Envelope bounds from Coulomb and oscillator tangents

A particle in three dimensions has H = −∇² + V with V = 8 ln r (ħ²/2m = 1). E(n, ℓ) is the level with n radial nodes and angular momentum ℓ. Enclose E(0, 0), E(0, 1) and E(1, 0).

Bounds are rounded outwards (lower ones down, upper ones up). Percentage gaps come from the rounded numbers as printed.

Here V′ = 8/r, and
  (r²V′)′ = 8 ≥ 0
  (V′/r)′ = −16/r³ ≤ 0
So V is convex in −1/r and concave in r². It lies above each tangent A − Z/r, with levels A − Z²/(2n + 2ℓ + 2)², and below each tangent B + ω²r², with levels B + ω(4n + 2ℓ + 3).

E(0, 0). The best Coulomb contact solves r³V′ = 2, near r = 0.500. At r = 1/2, Z = r²V′ = 4 and A = V + rV′ = 8 − 8 ln 2, so E ≥ 8 − 8 ln 2 − 2² = 4 − 8 ln 2 > −1.55. For the oscillator r³V′ = 9/2 near 0.750. At r = 3/4, ω² = V′/(2r) = 64/9 and B = V − rV′/2 = 8 ln(3/4) − 4, so E ≤ 8 ln(3/4) − 4 + 3√(64/9) = 4 + 8 ln(3/4) < 1.70.

E(0, 1). The best Coulomb contact solves r³V′ = 8, near r = 1.00. At r = 1, Z = r²V′ = 8 and A = V + rV′ = 8, so E ≥ 8 − 2² = 4. For the oscillator r³V′ = 25/2 near 1.25. At r = 5/4, ω² = V′/(2r) = 64/25 and B = V − rV′/2 = 8 ln(5/4) − 4, so E ≤ 8 ln(5/4) − 4 + 5√(64/25) = 4 + 8 ln(5/4) < 5.79.

E(1, 0). The best Coulomb contact solves r³V′ = 8, near r = 1.00. At r = 1, Z = r²V′ = 8 and A = V + rV′ = 8, so E ≥ 8 − 2² = 4. For the oscillator r³V′ = 49/2 near 1.75. At r = 7/4, ω² = V′/(2r) = 64/49 and B = V − rV′/2 = 8 ln(7/4) − 4, so E ≤ 8 ln(7/4) − 4 + 7√(64/49) = 4 + 8 ln(7/4) < 8.48.

The bounds, and their gap as a share of the state's kinetic energy, are
level | lower | upper | numerical (uncertified) | kinetic energy (uncertified) | gap
E(0, 0) | −1.55 | 1.70 | 0.037 | 4.00 | 81%
E(0, 1) | 4.00 | 5.79 | 4.811 | 4.00 | 45%
E(1, 0) | 4.00 | 8.48 | 6.462 | 4.00 | 112%